Magnetization steps of spins 1 on a closed ladder of 6 rungs with crossed diagonals

All 12 sites have spin s = 1. H = Σ J Sᵢ·Sⱼ over 30 bonds:
J = 3 on 1–7, 2–8, 3–9, 4–10, 5–11, 6–12
J = 1 on the path 1–2–…–12, 1–6, 1–8, 1–12, 2–7, 2–9, 3–8, 3–10, 4–9, 4–11, 5–10, 5–12, 6–11, 7–12
Bound the lowest energy E(S) of each total spin. With M the total Sᶻ, which M are provably the ground state's in H − hM?

Bounds on E(S) are rounded outwards (lower ones down, upper ones up). Gaps, steps and percentages come from the printed numbers.

The polarized state has E(12) = 24×1 + 6×3 = 42. A magnon Σ uᵢS⁻ᵢ lowers this by ε if εuᵢ = Σⱼ J sⱼ(uᵢ − uⱼ). Here Σⱼ J sⱼ is 7 on every site, which leads to ε(ε − 2)²(ε − 6)²(ε − 8)(ε − 10)⁶ = 0. The largest ε is 10 (6-fold). With each spin split into 2s spins 1/2, magnons are bosons whose hard cores and SᶻSᶻ repulsion (J > 0) only raise the energy, so E(12 − k) ≥ 42 − 10k, and ε is the saturation field. A mode with this ε has u = 1 on {1} and −1 on {7}, and 0 elsewhere. Others live on {3,9} and {5,11}. No bond joins these sets, so the bound is attained for k ≤ 3, and M jumps by at least 3 at h = 10.

For S = 6, split H − 5M into solvable pieces and their symmetry images, whose minima add up to a lower bound. S(A) sums the spins on the sites A, and a ⊗ b → c gives the sizes of two spins and of their sum. M′ is a piece's own M:
  S₁·S₇ − M′ is least at 1 ⊗ 1 → 0: −2 − 1×0 = −2; likewise S₂·S₈, S₃·S₉, S₄·S₁₀, S₅·S₁₁ and S₆·S₁₂
  0.5 S(1,2,7,8)² − 2M′ is least at spin 1: 0.5×2 − 2×1 = −1 [6 images]
Bonds in several pieces get their full J: 3×1 = 3 on 1–7 (and bonds equivalent by symmetry). The pieces' fields total 2×2 + 1 = 5 on every site. Subtract the squares' s(s+1) terms, 24. The sum is −6×2 − 6×1 − 24 = −42, so at M = S, E(S) ≥ −42 + 5S.

A moment bound minimizes ⟨H⟩ requiring only ⟨O†O⟩ ≥ 0 for spin polynomials O of a given degree (at degree 3, scalars and vectors on connected sites), and that S² acts as S(S+1) in the moments used. From degree 2 it also uses two facts about a sector's lowest state: ⟨[H, Sᵢ·Sⱼ×Sₖ]⟩ = 0, and ⟨[O, [H, O]]⟩ ≥ 0 for O = Σ c Sᵢ·Sⱼ. At S = 6 the sizes are 4 (<0.1 s), 46 (<0.1 s) and 194 (0.1 s) moments. Certified bounds on E(S), with the pieces retuned for each S:
S | multiplets | magnons ≥ | pieces ≥ | degree 1 ≥ | degree 2 ≥ | degree 3 ≥ | trial ≤
11 | 11 | 32.000 | 32.000 | 18.999 | 30.916 | 31.917 | 32.000
10 | 66 | 22.000 | 22.000 | 9.833 | 20.666 | 21.896 | 22.000
9 | 274 | 12.000 | 12.000 | 1.499 | 11.249 | 11.999 | 12.000
8 | 869 | 2.000 | 4.000 | −6.001 | 2.666 | 3.481 | 4.001
7 | 2211 | −8.000 | −4.000 | −12.667 | −5.084 | −4.515 | −3.999
6 | 4642 | −18.000 | −12.000 | −18.501 | −12.001 | −12.001 | −11.999
5 | 8162 | −28.000 | −17.000 | −23.501 | −18.084 | −17.296 | −16.999
4 | 12,078 | −38.000 | −22.000 | −27.667 | −23.334 | −22.431 | −21.999
3 | 14,938 | −48.000 | −27.000 | −31.001 | −27.751 | −27.001 | −26.999
2 | 15,026 | −58.000 | −30.000 | −33.501 | −31.334 | −30.275 | −29.999
1 | 11,298 | −68.000 | −33.000 | −35.167 | −34.068 | −33.218 | −32.999
0 | 4213 | −78.000 | −36.000 | −36.001 | −36.001 | −36.001 | −35.999

Relative to the spectrum's width, about 42 + 35.999 = 77.999, the worst gaps to the trial energies are 54% for magnons (at S = 0), mere rounding for pieces, 17% for degree 1 (at S = 11), 1.7% for degree 2 (at S = 2) and 0.67% for degree 3 (at S = 8).

M = S is lowest wherever its trial energy − hS is below the lower bound − hS′ of every other spin S′. That proves these steps below saturation:
  M = 0 between h = 0 and −33 + 35.999 = 2.999
  M = 3 between h = −26.999 + 30 = 3.001 and −22 + 26.999 = 4.999
  M = 6 between h = −11.999 + 17 = 5.001 and −4 + 11.999 = 7.999
  M = 9 between h = 12 − 4 = 8 and 22 − 12 = 10
The widest of these, at M = 0, spans 30% of the saturation field. The table leaves M = 1, 2, 4, 5, 7 and 8 undecided.